An electron in a nanocrystal of tetrahedral symmetry with 22 facets

In nm, the crystal is cut out by x ≤ 6, x + y ≤ 7 and x + y − z ≤ 9, with their images under permutations of x, y and z and changes of two signs. Bound the lowest eigenvalue λ of the continuum −∇² with hard walls, and the confinement energy 38.1λ/m meV for an effective mass of m = 0.2 electron masses.

Bounds are rounded outwards (lower ones down, upper ones up). Gaps, percentages and energies in meV come from the printed bounds.

facet | copies | corners | area | distance from (0, 0, 0) | copies×area/distance
x = 6 | 6 | (6, −1, −1), (6, 1, −1), (6, 1, 1), (6, −1, 1) | 4 | 6 | 4
x + y = 7 | 12 | (6, 1, −1), (5, 2, −2), (2, 5, −2), (1, 6, −1), (1, 6, 1), (7/2, 7/2, 7/2), (6, 1, 1) | 81√2/4 | 7√2/2 | 486/7
x + y − z = 9 | 4 | (2, 2, −5), (2, 5, −2), (5, 2, −2) | 9√3/2 | 3√3 | 6

The volume is 48 + 567 + 54 = 669, and a ball of that volume has a lower level (Faber–Krahn), so λ ≥ 0.3352. A trial state that is constant on scaled copies of the surface gives λ ≤ π²Σ(area/distance)/(3×volume) ≈ π²×79.429/(3×669.00), at most 0.3906.

The section at height z or −z has the area S = 94 for 0 ≤ z ≤ 1, 98 − 4z² for 1 ≤ z ≤ 2, 122 − 18z − z² for 2 ≤ z ≤ 7/2, 171 − 46z + 3z² for 7/2 ≤ z ≤ 5 and 196 − 56z + 4z² for 5 ≤ z ≤ 6. By Faber–Krahn in the plane it costs at least V = (2.4048255…)²π/S, so the lowest level of −f″ + Vf is a lower bound. With each slab's least V, integrate −f″ + Vf = 0.304f downwards from f(6) = 0:

down to z | largest S | V ≥ | −f′/f
5.6 | 7.840 | 2.31 | 2.76
5.2 | 12.96 | 1.40 | 1.55
4.8 | 19.32 | 0.940 | 1.12
4.4 | 26.68 | 0.680 | 0.882
4 | 35.00 | 0.519 | 0.717
3.6 | 44.28 | 0.410 | 0.591
3.2 | 54.16 | 0.335 | 0.488
2.8 | 63.76 | 0.284 | 0.402
2.4 | 73.04 | 0.248 | 0.326
2 | 82.00 | 0.221 | 0.259
1.6 | 87.76 | 0.207 | 0.199
1.2 | 92.24 | 0.196 | 0.144
0.8 | 94.00 | 0.193 | 0.094
0.4 | 94.00 | 0.193 | 0.048
0 | 94.00 | 0.193 | 0.0030

With no node and f still growing at the middle, λ ≥ 0.304. Among states even under x ↔ y and x ↔ −y, Liu's Crouzeix–Raviart bound (12480 faces) puts the first two levels above 0.323 and 0.613. Given the second, Lehmann–Goerisch turns each Ritz upper bound into a lower one, here with polynomials on 82 tetrahedra:

degree | functions | lower | upper | gap/upper | time
2 | 108 | 0.336 | 0.360 | 6.7% | 20 ms
3 | 364 | 0.34849 | 0.34944 | 0.27% | 50 ms
4 | 864 | 0.34892 | 0.34917 | 0.072% | 0.1 s
6 | 2924 | 0.349052 | 0.349093 | 0.012% | 0.7 s

With 0.349052 ≤ λ ≤ 0.349093, the energy is 66.4944 to 66.5023 meV, of which Faber–Krahn proves 96% and the slices 87%. The lowest level that is odd under x ↔ y lies in [0.7100, 0.7111], by the same method, so it is 68.75 to 68.98 meV higher.